TE gap above band 2 of a rectangular photonic crystal of round holes, with plane group p2mg

Light in the plane of an infinite crystal obeys −∇·(∇H/ε) = (2πν)² H, for the field perpendicular to the plane, where ν is 1 over the vacuum wavelength. The cell is spanned by perpendicular vectors of lengths 1 and 1.5. With centres in fractional coordinates, ε = 2 in discs of radius 0.35 centred at (1/4, 0.8) and (3/4, 0.2); and ε = 16 elsewhere. Bound max ν₂(k) and min ν₃(k) over the Brillouin zone.

Bounds, including that on |k|, are rounded outwards (lower ones down, upper ones up). So are the percentages that bound gap/midgap, which come from the printed bounds on ν.

Wave vectors are listed in the reciprocal basis, so exp(2πi G·r) is periodic for integers G = (h, j), and |G|² = h² + (4/9)j². The discs fill f = 2×π×0.35²/1.5 ≈ 0.5131 of the cell. So 1/ε has mean 0.2870 and Fourier coefficients (7/16) × f F S, where F = 2J₁(x)/x at x = 2π|G| × radius, and S is the mean of exp(−2πi G·r) over the centres. These are the first few, with each entry calculated from unrounded values:

G | G² | x | F | S | coefficient
(0, 1) | 4/9 | 1.47 | 0.754 | 0.309 | 0.0523
(1, 0) | 1 | 2.20 | 0.506 | 0 | 0
(1, 1) | 13/9 | 2.64 | 0.347 | 0.951 | 0.0741
(0, 2) | 16/9 | 2.93 | 0.248 | −0.809 | −0.0451
(1, 2) | 25/9 | 3.67 | 0.037 | 0.588 | 0.0049
(2, 0) | 4 | 4.40 | −0.092 | −1 | 0.0206
(0, 3) | 4 | 4.40 | −0.092 | −0.809 | 0.0167

Write [g] for a function's matrix in the kept plane waves. Ritz's method, with [1/ε], gives upper bounds. By Cauchy–Schwarz, multiplication by a positive g is at least the operator that is [1/g]⁻¹ on those waves and 0 on the rest. Apply that to g = 1/ε − 1/c, with a constant c > 16. The omitted waves then decouple and see ε = c. So replacing [1/ε] by 1/c + [1/g]⁻¹ gives lower bounds, so long as each omitted wave has |k + G|² ≥ cν².

For example, at k = (0, 1/2) keep the two waves with |k + G|² = 1/9, the next having 1. The better standing wave puts 0.5131 − 0.1196 of its squared gradient in the discs, so its Ritz value is ν² ≈ (1/9)×(0.3935/2 + 0.6065/16), and ν₁ ≤ 0.162. For ν = 0.1, c ≈ 100.0, and the replacement's smaller eigenvalue is 1/c + 1/(0.3935×2.0408 + 0.6065×19.048) ≈ 0.09093, at least ν²/|k|² ≈ 0.09000. So ν₁ ≥ 0.1 there.

Symmetry and time reversal leave 1/4 of the zone, a quadrilateral with corners Γ = (0, 0), Y = (0, 1/2), X = (1/2, 0) and S = (1/2, 1/2). There |k| ≤ 0.601, so c = (least omitted |G| − 0.601)²/0.36², rounded down, serves up to ν = 0.36. The usual inverse rule, [ε]⁻¹, is the limit c → ∞, which has no such guarantee. Where a coarse search puts the edges:

waves | next G² | c | ν₂ at (1/4, 0) | ν₃ at S | ν₃ by the inverse rule | time
19 | 40/9 | 17.5 | [0.198, 0.293] | [0.213, 0.340] | 0.273 | 8 ms
61 | 13 | 69.6 | [0.228, 0.267] | [0.273, 0.308] | 0.276 | 13 ms
199 | 388/9 | 274 | [0.231, 0.252] | [0.277, 0.295] | 0.278 | 0.1 s
599 | 128 | 885 | [0.2321, 0.2397] | [0.2791, 0.2879] | 0.279 | 1.1 s

With 599 waves, the symmetry points and corners have:

k | vacuum ν² | ν₂ | ν₃
Γ | 0, 4/9 (×2) | [0.225, 0.234] | [0.299, 0.309]
Y | 1/9 (×2), 1 (×2) | [0.147, 0.154] | [0.333, 0.342]
X | 1/4 (×2), 25/36 (×4) | [0.184, 0.191] | [0.301, 0.312]
S | 13/36 (×4) | [0.192, 0.199] | [0.279, 0.288]

The quadratic form is convex in k. So on a triangle, the top Ritz value in the centre's two lowest states is greatest at a corner, and bounds ν₂ from above. Five triangles give ν₂ ≤ 0.265:

corners | its ν there
Γ, Y, (1/4, 1/4) | 0.265, 0.174, 0.225
Γ, (1/4, 0), (1/4, 1/4) | 0.256, 0.253, 0.232
(1/4, 0), X, (1/4, 1/4) | 0.253, 0.239, 0.248
(1/4, 1/4), Y, S | 0.219, 0.186, 0.252
(1/4, 1/4), X, S | 0.251, 0.238, 0.233

For ν₃, take the lower-bound form, replace it by its tangent in k at the centre, and add a large penalty, of rank two, on its own two lowest states there. The least eigenvalue is then at most ν₃², and concave in k, so it's least at a corner. Five triangles give ν₃ ≥ 0.240:

corners | its ν there
Γ, Y, (1/4, 1/4) | 0.271, 0.328, 0.290
Γ, X, (1/4, 1/4) | 0.277, 0.240, 0.296
(1/4, 1/4), Y, (1/4, 1/2) | 0.293, 0.329, 0.299
(1/4, 1/4), (1/4, 1/2), S | 0.295, 0.298, 0.252
(1/4, 1/4), X, S | 0.275, 0.282, 0.253

Now bisect the worst cell repeatedly, each half keeping its parent's bound if that is better.

triangles | max ν₂ ≤ | min ν₃ ≥ | gap/midgap ≥ | time
2 + 2 | 0.331 | 0.184 | not proved | 0.7 s
5 + 5 | 0.265 | 0.240 | not proved | 2.1 s
20 + 20 | 0.247 | 0.275 | 10.7% | 9.6 s
80 + 80 | 0.240 | 0.276 | 13.9% | 39 s

So 0.240 < ν < 0.276 has no TE mode. Conversely ν₂ ≥ 0.2321 at (1/4, 0) and ν₃ ≤ 0.286 at (7/16, 1/2), which encloses both edges and limits the ratio to 20.9%. Before rounding, the cutoff's uncertainty in those two levels makes up nearly all of the enclosures' combined width. Those two Ritz states hold 79% and 61% of their electric energy where ε = 16.

TM modes fill this gap: band 4 runs from below 0.225 at S to above 0.303 at Γ.

With 293 waves and other sizes:

radius | max ν₂ | min ν₃
0.29 | [0.202, 0.208] | [0.231, 0.242]
0.33 | [0.219, 0.228] | [0.259, 0.273]
0.37 | [0.249, 0.273] | [0.294, 0.312]